Zero-point energy of ⁹Be²⁷Al⁺ from local energies

The ¹Σ⁺ state of ⁹Be²⁷Al⁺, not rotating, is modelled in cm⁻¹ on the whole line by

H = −3.019 d²/dx² + V, V = 4914y² − 50y³ + 400y⁴, y = 1 − e⁻ˣ < 1.

Here x = 1.1(r − 2.837) for a bond length r in Å, and the reduced mass 6.7557 u gives the kinetic coefficient K = 3.019. V was fitted to B3LYP/def2-TZVPP energies from 2.42 to 3.70 Å (rms error 2 cm⁻¹ about its unrounded minimum) and made to keep a single well outside that range; the rounded numbers define H.

Enclose the lowest eigenvalue E₀, and test the spectroscopic formulas for ⁹Be²⁷Al⁺ against it. All claims are about this model, not about experiment.

Bounds, including any figure marked "at least", are rounded outwards (lower ones down, upper ones up). Slacks and percentages come from the printed numbers.

Expanding, V = 4914(x² − 1.01x³ + 0.68x⁴ + …). Perturbation theory then gives levels Y₀₀ + ωₑ(v + ½) − ωₑxₑ(v + ½)², with ωₑ = 2√(3.019·4914) = 243.60103, ωₑxₑ = 2.69704 and Dunham's constant Y₀₀ = 0.09593.

A Morse curve D(y − η)² has levels (2v + 1)√(KD)(1 − η) − K(v + ½)². With D = 4922 and η = 6×10⁻⁵, V minus that curve is about −1.772×10⁻⁵ + 0.5906y − 8y² − 50y³ + 400y⁴, which is at least −0.059 (lowest at y = 0.145). So

E₀ ≥ √(3.019·4922)·0.99994 − 3.019/4 − 0.059 ≥ 121.07.

For A = d/dx + W(y), H = K A†A + U with U = V − KW² + K(1 − y)dW/dy, so E₀ ≥ min U. A linear W repeats the Morse comparison. A term wy² in W would cancel the −50y³ at w ≈ −0.205, and keeps U bounded below for |w| < √(400/3.019) = 11.5. Take

W = −0.5051 + 40.39y − 0.21y²,
U ≈ 121.167 − 0.02422y − 10.42y² + 1.214y³ + 399.9y⁴.

U has minima 121.100 at y = −0.115 and 121.098 at y = 0.114, so E₀ ≥ 121.09. That removes 13% of the Morse bound's slack. It is still 0.13 under the best upper bound below, 121.2199305. In an uncertified grid solution the discarded K⟨A†A⟩ accounts for 0.00033 cm⁻¹, and the rest is the mean of U above the bound.

From above, take φ = exp(−39.99x − 40.5e⁻ˣ). Integrating by parts, 81⟨yⁿ⁺¹⟩ = (1.02 − n)⟨yⁿ⟩ + n⟨yⁿ⁻¹⟩, so ⟨y⟩ = 0.01259, ⟨y²⟩ = 0.012348788, ⟨y³⟩ = 0.0001615 and ⟨y⁴⟩ = 0.000453414. The kinetic energy is 3.019·39.99/2, and

E₀ ≤ ⟨H⟩ ≈ 60.364905 + 60.681946 − 0.008076 + 0.181366, at most 121.22015.

The local energy Hφ/φ ≈ 121.484 + 2.445y − 37.91y² − 50y³ + 400y⁴ has variance σ² = 0.19099. Also V ≥ 4940y² − 0.9, which puts E₁ above 358.6. Temple's inequality, E₀ ≥ ⟨H⟩ − σ²/(E₁ − ⟨H⟩), then lowers ⟨H⟩ by 0.19099/(358.6 − 121.22015) ≈ 0.000805, to E₀ ≥ 121.21933.

Now multiply φ by a polynomial F(y). Any positive ψ gives Barta's bound E₀ ≥ min Hψ/ψ, which is the factorization with W = −ψ′/ψ; a linear program chooses F for it. Temple's bound uses the F of lowest energy (Ritz's). Each slack is the distance below 121.2199305, relative to the anharmonic shift |E₀ − ωₑ/2| = 0.581.

degree ≤ | Barta | slack | Temple | slack | Ritz (upper) | time
0 | 120.50 | 124% | 121.21933 | 0.10% | 121.22015 | 100 ms
2 | 121.05 | 29% | 121.21930 | 0.11% | 121.22013 | 400 ms
4 | 121.11 | 19% | 121.219918 | 0.0022% | 121.2199334 | 500 ms
6 | 121.2165 | 0.59% | 121.2199303 | 3.4×10⁻⁵% | 121.2199305 | 600 ms
8 | 121.21978 | 0.026% | 121.2199304 | 1.7×10⁻⁵% | 121.2199305 | 1.1 s

Barta's certificate for degree ≤ 4 is F = 1 − 0.0043y + 0.053y² + 0.119y³ + 0.023y⁴. Its local energy dips to 121.118 at y = −0.117 and 121.118 at y = 0.101, while φ has an rms width of 0.11 in y. Sturm's theorem shows that neither F nor (H − 121.11)(Fφ)/φ has a root with y ≤ 1.

Barta's bound passes Temple's for φ alone at degree 8. For ⁹Be²⁷Al⁺ the best enclosure is 121.2199304 ≤ E₀ ≤ 121.2199305 cm⁻¹. Hence ωₑ/2 = 121.801 is too high by at least 0.58, ωₑ/2 − ωₑxₑ/4 = 121.1263 is too low by at least 0.093 and ωₑ/2 − ωₑxₑ/4 + Y₀₀ = 121.22219 is too high by at least 0.0022.

Gaps and ratios use the printed bounds unless stated. Intermediate decimals and uncertified values are each rounded from full precision, but the tested formulas use the printed constants. The final lower bound is the table's at degree 8, and the worked certificates are lower rungs.